The magnetization curve of the spin-½ Heisenberg diamond chain

Each cell n ∈ ℤ has spins aₙ, bₙ and cₙ of length ½ (ħ = 1), and

H = H₀ − h Sᶻ_total, with H₀ = Σₙ [aₙ·bₙ + aₙ·cₙ + bₙ·aₙ₊₁ + cₙ·aₙ₊₁ + bₙ·cₙ].

Bound M, the ground state's Sᶻ per cell, for h ≥ 0.

Bounds on energies, M and h are rounded outwards (lower ones down, upper ones up). Widths come from the printed bounds.

Let e(h) be the ground-state energy per cell. At h = 1.75, the translates of

K = a₁·b₁ + a₁·c₁ + b₁·a₂ + c₁·a₂ + b₁·c₁ − 0.875 aᶻ₁ − 0.875 aᶻ₂ − 1.75 bᶻ₁ − 1.75 cᶻ₁

add up to H. The sectors of K begin at 3.875 for total Sᶻ = −2 (1 state), 0.125 for −1 (4), −2.139 for 0 (6), −(17 + √305)/16 ≈ −2.15402 for 1 (4) and −1.375 for 2 (1). So e(1.75) ≥ −2.155.

Below, L ≤ e comes in the same way from clusters of up to ten spins, with the best added operator that cancels between translates. These are separate certificates, which are not printed, and L(1.75) = −2.0815 improves on the bound from K. A matrix-product state with ⟨H₀⟩ ≤ ε and magnetization m (both rounded safely) gives e ≤ U = ε − hm, rounded up. Reversing all spins shows that M ≥ 0 for h > 0. A ground state at h is a trial state at h′, so (h′ − h)M ≤ U(h) − L(h′), and the best h′ on each side gives the last column. A cluster certificate proves M = 1.5 for h > 3.001.

h | ε | m | U | L | proved M
0 | −1.24999 | 0 | −1.24999 | −1.25001 | within ±0.33
0.25 | −1.204 | 0.5 | −1.329 | −1.3314 | 0.31 to 0.51
0.5 | −1.204 | 0.5 | −1.454 | −1.4563 | 0.490 to 0.502
0.75 | −1.204 | 0.5 | −1.579 | −1.5813 | 0.4952 to 0.5025
1 | −1.204 | 0.5 | −1.704 | −1.7063 | 0.4968 to 0.5034
1.25 | −1.204 | 0.5 | −1.829 | −1.8314 | 0.4976 to 0.5050
1.5 | −1.204 | 0.5 | −1.954 | −1.9564 | 0.498 to 0.510
1.75 | −1.204 | 0.5 | −2.079 | −2.0815 | 0.49 to 0.74
2 | −0.7641 | 0.7389 | −2.2419 | −2.262 | 0.64 to 0.88
2.25 | −0.5024 | 0.8622 | −2.4423 | −2.461 | 0.72 to 1.02
2.5 | −0.2116 | 0.9845 | −2.6728 | −2.695 | 0.84 to 1.11
2.75 | 0.1796 | 1.1332 | −2.9367 | −2.948 | 0.96 to 1.26
3 | 1.25001 | 1.5 | −3.24999 | −3.25001 | 1.20 to 1.5
3.25 | 1.25 | 1.5 | −3.625 | −3.625 | 1.5

The trial energy −1.204 − 0.5h exceeds L(0.25) by at most 0.0024 and L(1.75) by at most 0.0025, so 0.5 − 0.0024/(h − 0.25) ≤ M ≤ 0.5 + 0.0025/(1.75 − h) in between. For 0.625 ≤ h ≤ 1.375, this keeps M within 0.493 to 0.507, where 1/2 is 1/3 of saturation. The trial state at h = 0.25 has, averaged over n, ⟨aᶻₙ⟩ = −0.292, ⟨bᶻₙ⟩ = 0.396, ⟨cᶻₙ⟩ = 0.396, ⟨aₙ·bₙ⟩ = −0.363, ⟨aₙ·cₙ⟩ = −0.363, ⟨bₙ·aₙ₊₁⟩ = −0.363, ⟨cₙ·aₙ₊₁⟩ = −0.363 and ⟨bₙ·cₙ⟩ = 0.250.

At h = 1, the rows 0.25 and 1.75 give (−1.3314 + 1.704)/0.75 ≤ M ≤ (−1.704 + 2.0815)/0.75. That interval depends on the cluster (a run of sites in the order a₁, b₁, c₁, a₂, …) as follows.

best of up to three clusters of each length, by the sum of both L | L(0.25) | L(1.75) | M(1) | width, as a part of saturation | time
a₁…a₂ | −1.761 | −2.155 | 0 to 0.61 | 41% | 0.08 s
b₁…c₂ | −1.402 | −2.361 | 0.40 to 0.88 | 32% | 0.1 s
a₁…c₂ | −1.37501 | −2.127 | 0.43 to 0.57 | 9.3% | 0.2 s
a₁…a₃ | −1.354 | −2.105 | 0.466 to 0.535 | 4.6% | 0.3 s
a₁…b₃ | −1.349 | −2.094 | 0.473 to 0.520 | 3.1% | 0.7 s
a₁…c₃ | −1.3376 | −2.0876 | 0.488 to 0.512 | 1.6% | 2 s
first table (up to 10 spins) | −1.3314 | −2.0815 | 0.4968 to 0.5034 | 0.44% | 13 s

The rounded table can't prove an exactly flat plateau, but it limits how wide one can be. A state of magnetization M has ⟨H₀⟩ ≥ L + hM for every row of the first table. To be a ground state it must lie at or below every trial energy, which is possible only between the fields listed here for chosen values of M.

M | ⟨H₀⟩ ≥ | lowest h | highest h
0 | −1.25001 | 0 | (−1.204 + 1.25001)/0.5 ≤ 0.10
1/2 | −1.2063 | (−1.2063 + 1.24999)/0.5 ≥ 0.08 | (−0.7641 + 1.2063)/(0.7389 − 0.5) ≤ 1.86
1 | −0.195 | (−0.195 + 0.5024)/(1 − 0.8622) ≥ 2.23 | (0.1796 + 0.195)/(1.1332 − 1) ≤ 2.82